Ground-state bootstrap of a loop of three Josephson junctions

Superconducting islands 1 and 2 and the ground, 0, are joined by the junctions 1–0, 1–2 and 2–0 (area 0.75). A junction of the default area, 1, has capacitance C and Josephson energy 1, in units of e²/2C. A further capacitance 0.5C joins each of 1–0 and 2–0. H = 4nᵀc⁻¹n + V, where c is the capacitance matrix in units of C, nⱼ = −i ∂/∂φⱼ counts Cooper pairs, with no cut-off, and
  V = −cos φ₁ − 0.75 cos φ₂ − cos(φ₁ − φ₂).
Bound the ground energy E₀ on both sides.

Bounds, including derived ones, are rounded outwards (lower ones down, upper ones up). Gaps and growth factors come from the printed numbers.

Here c = [2.5, −1; −1, 2.25], so the charging energy is (72n₁² + 64n₁n₂ + 80n₂²)/37. The ground state is invariant under (φ₁, φ₂) → (−φ₁, −φ₂). For an angle θ, write i[H, θ] = 2κm with [θ, m] = i, and V′ = i[m, V]. The stationarity of m sin tθ is the recursion 2κt⟨m cos tθ m⟩ = ⟨V′ sin tθ⟩ − ½κt³⟨cos tθ⟩. For instance, at t = 1:
  θ = φ₁: κ = 72/37, m = (9n₁ + 4n₂)/9, V′ = (9 sin φ₁ + 3 sin φ₂ + 5 sin(φ₁ − φ₂))/9
    ⟨m cos θ m⟩ = (333 − 648⟨cos φ₁⟩ + 185⟨cos φ₂⟩ − 333⟨cos 2φ₁⟩ − 111⟨cos(φ₁ + φ₂)⟩ + 111⟨cos(φ₁ − φ₂)⟩ − 185⟨cos(2φ₁ − φ₂)⟩)/2592
  θ = φ₁ − φ₂: κ = 88/37, m = (5n₁ − 6n₂)/11, V′ = (10 sin φ₁ − 9 sin φ₂ + 22 sin(φ₁ − φ₂))/22
    ⟨m cos θ m⟩ = (814 + 333⟨cos φ₁⟩ + 370⟨cos φ₂⟩ − 1936⟨cos(φ₁ − φ₂)⟩ − 370⟨cos(2φ₁ − φ₂)⟩ − 333⟨cos(φ₁ − 2φ₂)⟩ − 814⟨cos(2φ₁ − 2φ₂)⟩)/7744
  θ = φ₂: κ = 80/37, m = 0.4n₁ + n₂, V′ = 0.4 sin φ₁ + 0.75 sin φ₂ − 0.6 sin(φ₁ − φ₂)
    ⟨m cos θ m⟩ = (555 + 444⟨cos φ₁⟩ − 1600⟨cos φ₂⟩ − 296⟨cos(φ₁ + φ₂)⟩ + 296⟨cos(φ₁ − φ₂)⟩ − 555⟨cos 2φ₂⟩ − 444⟨cos(φ₁ − 2φ₂)⟩)/6400

For a real periodic F, H is the local energy ε = (H exp F)/exp F plus a positive form in the operators ∂ⱼ − ∂ⱼF. Take
  F = 0.37 cos φ₁ + 0.28 cos φ₂ + 0.3 cos(φ₁ − φ₂)
  ∂₁F = −0.37 sin φ₁ − 0.3 sin(φ₁ − φ₂)
  ∂₂F = −0.28 sin φ₂ + 0.3 sin(φ₁ − φ₂)
  ε = (−30061 − 35980 cos φ₁ − 24475 cos φ₂ + 12321 cos 2φ₁ + 8288 cos(φ₁ + φ₂) − 34788 cos(φ₁ − φ₂) + 7840 cos 2φ₂ + 11100 cos(2φ₁ − φ₂) + 10080 cos(φ₁ − 2φ₂) + 9900 cos(2φ₁ − 2φ₂))/92500
A sum of squares proves ε ≥ −0.99, so E₀ ≥ −0.99.

At level L, an operator O combines products of up to L of V's exponentials, and of up to L − 1 with one nⱼ. Every state has ⟨O†O⟩ ≥ 0, and the ground state is stationary and has ⟨O†[H, O]⟩ ≥ 0 too. The least and greatest ⟨H⟩ that they allow bound E₀, by exactly checked semidefinite duals. The gap is from the lower bound to the best trial energy, relative to the energy gained from V, −E₀ ≈ 0.709.

L | operators | lower, from ⟨O†O⟩ alone | lower | upper | gap | seconds
1 | 9 | −1.000 | −0.876 | none | 0.24 | 0.04
2 | 33 | −0.738 | −0.7098 | −0.025 | 0.0016 | 0.3
3 | 75 | −0.7103 | −0.70866364 | −0.371 | 6.8×10⁻⁷ | 4

Trial states give E₀ ≤ −0.546 (a product state) and E₀ ≤ −0.70866316 (all |nⱼ| ≤ 15). The bootstrap's upper bound can't pass about −0.59, the ground energy with n shifted by (1/3, 1/3), whose commutators are the same. With constraints left out at level 2:

restriction | lower | distance from the best trial energy grows by
no exponential multiplies an nⱼ | −0.747 | ×34
⟨O†[H, O]⟩ ≥ 0 only at level 1, stationarity kept | −0.735 | ×23
no new operator uses φ₁ | −0.747 | ×34
no new operator uses φ₁ − φ₂ | −0.742 | ×29
no new operator uses φ₂ | −0.735 | ×23

The constraints bound other means too. The last two columns are uncertified.

mean of | certified at level 2, with ⟨H⟩ ≤ the trial energy | an optimum of ⟨O†O⟩ ≥ 0 at level 1 | product state
cos φ₁ | [0.517, 0.545] | 0.59 | 0.54
cos(φ₁ − φ₂) | [0.474, 0.501] | 0.56 | 0.25
cos φ₂ | [0.461, 0.490] | 0.55 | 0.47
n₁² | [0.213, 0.236] | 0.19 | 0.17
n₁n₂ | [−0.103, −0.089] | −0.082 | 0 within 10⁻⁴
n₂² | [0.173, 0.194] | 0.16 | 0.12

O = −sin φ₁ − 0.7 sin φ₂ + 0.1 sin(φ₁ − φ₂) has zero mean, ⟨O[H, O]⟩ ≤ 2.071 and ⟨O²⟩ ≥ 0.887, so E₁ − E₀ ≤ 2.335 (diagonalization gives 2.067). With a flux phase of π/2 on junction 1–2 instead, level 2 and a trial state put E₀ in [−0.56805, −0.56744], higher by at least 0.140. With a flux phase of π on junction 1–2 instead, level 2 and a trial state put E₀ in [−0.39443, −0.39421], higher by at least 0.314. Second-order perturbation theory gives −0.597, which is provably too high. The harmonic approximation min V + ½Σω, with min V ≈ −2.75 and ω ≈ 2.253, 2.611, gives −0.318, which is provably too high.